Three lower bounds compared for a cosh-type well in four-dimensional hyperbolic space

(a) A particle in four-dimensional hyperbolic space of curvature −1 has H = −∇² + V with V = (1/2) cosh²r − 4 sech⁴r (ħ²/2m = 1), where r is the distance from a fixed point. E₀ is its lowest energy. Bound E₀ by a solvable potential, by a factorization and by Temple's inequality.
(b) As in (a), with V = (1/2) cosh²r − 10 sech⁴r.

Bounds are rounded outwards (lower ones down, upper ones up), and energy variances are rounded up. Gaps, percentages and ratios of misses come from the rounded numbers as printed.

(a) The ground state has no node, so work among radial states. Here ∇²ψ = ψ″ + 3ψ′ coth r, with weight sinh³r. Put y = sech²r ∈ (0, 1], so that y′ = −2y tanh r, tanh²r = 1 − y and V = 1/(2y) − 4y².

The Pöschl–Teller potential V₀ = −35y/4 has levels eₙ = 9/4 − (1 − 2n)² for n < 1/2, and a continuum from 9/4. Since
  y(V − V₀ − 31/8) = 1/2 − 31y/8 + 35y²/4 − 4y³ = (y − 1/4)²(23/4 − 4y) + (y − 3/8)² ≥ 0
min–max gives E₀ ≥ 5/4 + 31/8 = 41/8.

For real W(r), integrating ‖ψ′ + Wψ‖² by parts gives H = A†A + U, with A = d/dr + W and U = V + div W − W², where div W = W′ + 3W coth r. As A†A ≥ 0, E₀ ≥ inf U, and a number lies under U if the difference can be written with no negative term. With W = (a + by + ky²) tanh r, U = 1/(2y) + 3a − a² + (a² − 2ab + a + b)y + (2ab − 2ak − b² + 3b − k − 4)y² + (2ak + b² − 2bk + 5k)y³ + (2bk − k²)y⁴ + k²y⁵, and inf U is largest near a = 3.35, b = −3.22 and k = 2.68. For W = (13/4 − 11y/4 + 9y²/4) tanh r,
  div W = 39/4 + y/2 − 21y²/2 + 45y³/4 and W² = 169/16 − 455y/16 + 641y²/16 − 553y³/16 + 279y⁴/16 − 81y⁵/16
  U = 1/(2y) − 13/16 + 463y/16 − 873y²/16 + 733y³/16 − 279y⁴/16 + 81y⁵/16
  y(U − 28/5) = 1/2 − 513y/80 + 463y²/16 − 873y³/16 + 733y⁴/16 − 279y⁵/16 + 81y⁶/16 = (y − 1/5)²[(y − 2/3)²[(81/16)(y − 77/90)² + 35103/1600] + (2051/3600 − 187y/1500)] + (1/8)(y − 2/5)² + 13/10000 + 61y/50000 ≥ 0
so E₀ ≥ 28/5 = 5.6.

Let E₁ be the next level in this sector. The Pöschl–Teller potential V₀ = −20y has levels eₙ = 9/4 − (5/2 − 2n)² for n < 5/4, and a continuum from 9/4. Since
  y(V − V₀ − 55/9) = 1/2 − 55y/9 + 20y² − 4y³ = (y − 1/6)²(18 − 4y) + 2y²/3 ≥ 0
min–max gives E₁ ≥ 2 + 55/9 = 73/9. If E₁ ≥ ρ, then (H − E₀)(H − ρ) ≥ 0, so a state of mean energy η < ρ and variance σ² gives Temple's bounds η − σ²/(ρ − η) ≤ E₀ ≤ η.

For ψ = φ = sech⁴r, (H + 4)ψ = (1/(2y) + 20y − 4y²)φ. Averaging over the normalized φ², ⟨yⁿ⁺¹⟩/⟨yⁿ⟩ = (2n + 5)/(2n + 9), so ⟨1/y²⟩ = 35/3, ⟨1/y⟩ = 7/3, ⟨y⟩ = 5/9, ⟨y²⟩ = 35/99, ⟨y³⟩ = 35/143 and ⟨y⁴⟩ = 7/39. Then
  (ψ, (H + 4)ψ) = ⟨1/(2y) + 20y − 4y²⟩ = 7/6 + 100/9 − 140/99 = 239/22
  ‖(H + 4)ψ‖² = ⟨1/(4y²) + 20 − 4y + 400y² − 160y³ + 16y⁴⟩ = 35/12 + 20 − 20/9 + 14000/99 − 5600/143 + 112/39 = 647719/5148
so η = −4 + 239/22 = 151/22 and σ² = 647719/5148 − (239/22)² < 7.81. Thus E₀ ≥ 151/22 − 7.81/(73/9 − 151/22) = 40958/67925 > 0.60.

So 5.60 ≤ E₀ ≤ 6.87, a gap of 13% of the zero-point energy (9.50). Numerically (uncertified) E₀ ≈ 6.003. On the same scale the lower bounds 5.12, 5.60 and 0.60 miss it by 9.3%, 4.2% and 57%, and the upper by 9.1%. Here the factorization comes 0.883/0.403 ≈ 2.2 times closer than the solvable potential.

(b) Put y = sech²r ∈ (0, 1], so that y′ = −2y tanh r, tanh²r = 1 − y and V = 1/(2y) − 10y².

The Pöschl–Teller potential V₀ = −130y/9 has levels eₙ = 9/4 − (11/6 − 2n)² for n < 11/12, and a continuum from 9/4. Since
  y(V − V₀ − 89/18) = 1/2 − 89y/18 + 130y²/9 − 10y³ = (1 − y)[10(y − 2/9)² + 1/162] ≥ 0
min–max gives E₀ ≥ −10/9 + 89/18 = 23/6.

With W = (a + by²) tanh r, U = 1/(2y) + 3a − a² + (a² + a)y − (2ab + b + 10)y² + (2ab + 5b)y³ − b²y⁴ + b²y⁵, and inf U is largest near a = 2.94 and b = 0.505. For W = (3 + y²/2) tanh r,
  div W = 9 + 3y − y²/2 + 5y³/2 and W² = 9 − 9y + 3y² − 3y³ + y⁴/4 − y⁵/4
  U = 1/(2y) + 12y − 27y²/2 + 11y³/2 − y⁴/4 + y⁵/4
  y(U − 83/20) = 1/2 − 83y/20 + 12y² − 27y³/2 + 11y⁴/2 − y⁵/4 + y⁶/4 = (1/4)y⁴(y − 1/2)² + (87/16)(y² − 36y/29 + 3/10)² + (4/17)(y − 17/80)² + 4847y²/39440 ≥ 0
so E₀ ≥ 83/20 = 4.15.

The Pöschl–Teller potential V₀ = −20y has levels eₙ = 9/4 − (5/2 − 2n)² for n < 5/4, and a continuum from 9/4. Since
  y(V − V₀ − 35/6) = 1/2 − 35y/6 + 20y² − 10y³ = (y − 1/6)²(50/3 − 10y) + 1/27 ≥ 0
min–max gives E₁ ≥ 2 + 35/6 = 47/6.

For ψ = φ = sech⁴r, (H + 4)ψ = (1/(2y) + 20y − 10y²)φ. Averaging over the normalized φ², ⟨yⁿ⁺¹⟩/⟨yⁿ⟩ = (2n + 5)/(2n + 9), so ⟨1/y²⟩ = 35/3, ⟨1/y⟩ = 7/3, ⟨y⟩ = 5/9, ⟨y²⟩ = 35/99, ⟨y³⟩ = 35/143 and ⟨y⁴⟩ = 7/39. Then
  (ψ, (H + 4)ψ) = ⟨1/(2y) + 20y − 10y²⟩ = 7/6 + 100/9 − 350/99 = 577/66
  ‖(H + 4)ψ‖² = ⟨1/(4y²) + 20 − 10y + 400y² − 400y³ + 100y⁴⟩ = 35/12 + 20 − 50/9 + 14000/99 − 14000/143 + 700/39 = 405775/5148
so η = −4 + 577/66 = 313/66 and σ² = 405775/5148 − (577/66)² < 2.4. Thus E₀ ≥ 313/66 − 2.4/(47/6 − 313/66) = 22249/5610 > 3.96.

So 4.15 ≤ E₀ ≤ 4.75, a gap of 4.3% of the zero-point energy (14.0). Numerically (uncertified) E₀ ≈ 4.518. On the same scale the lower bounds 3.83, 4.15 and 3.96 miss it by 4.9%, 2.6% and 4.0%, and the upper by 1.7%. Here the factorization comes 0.558/0.368 ≈ 1.5 times closer than Temple's inequality.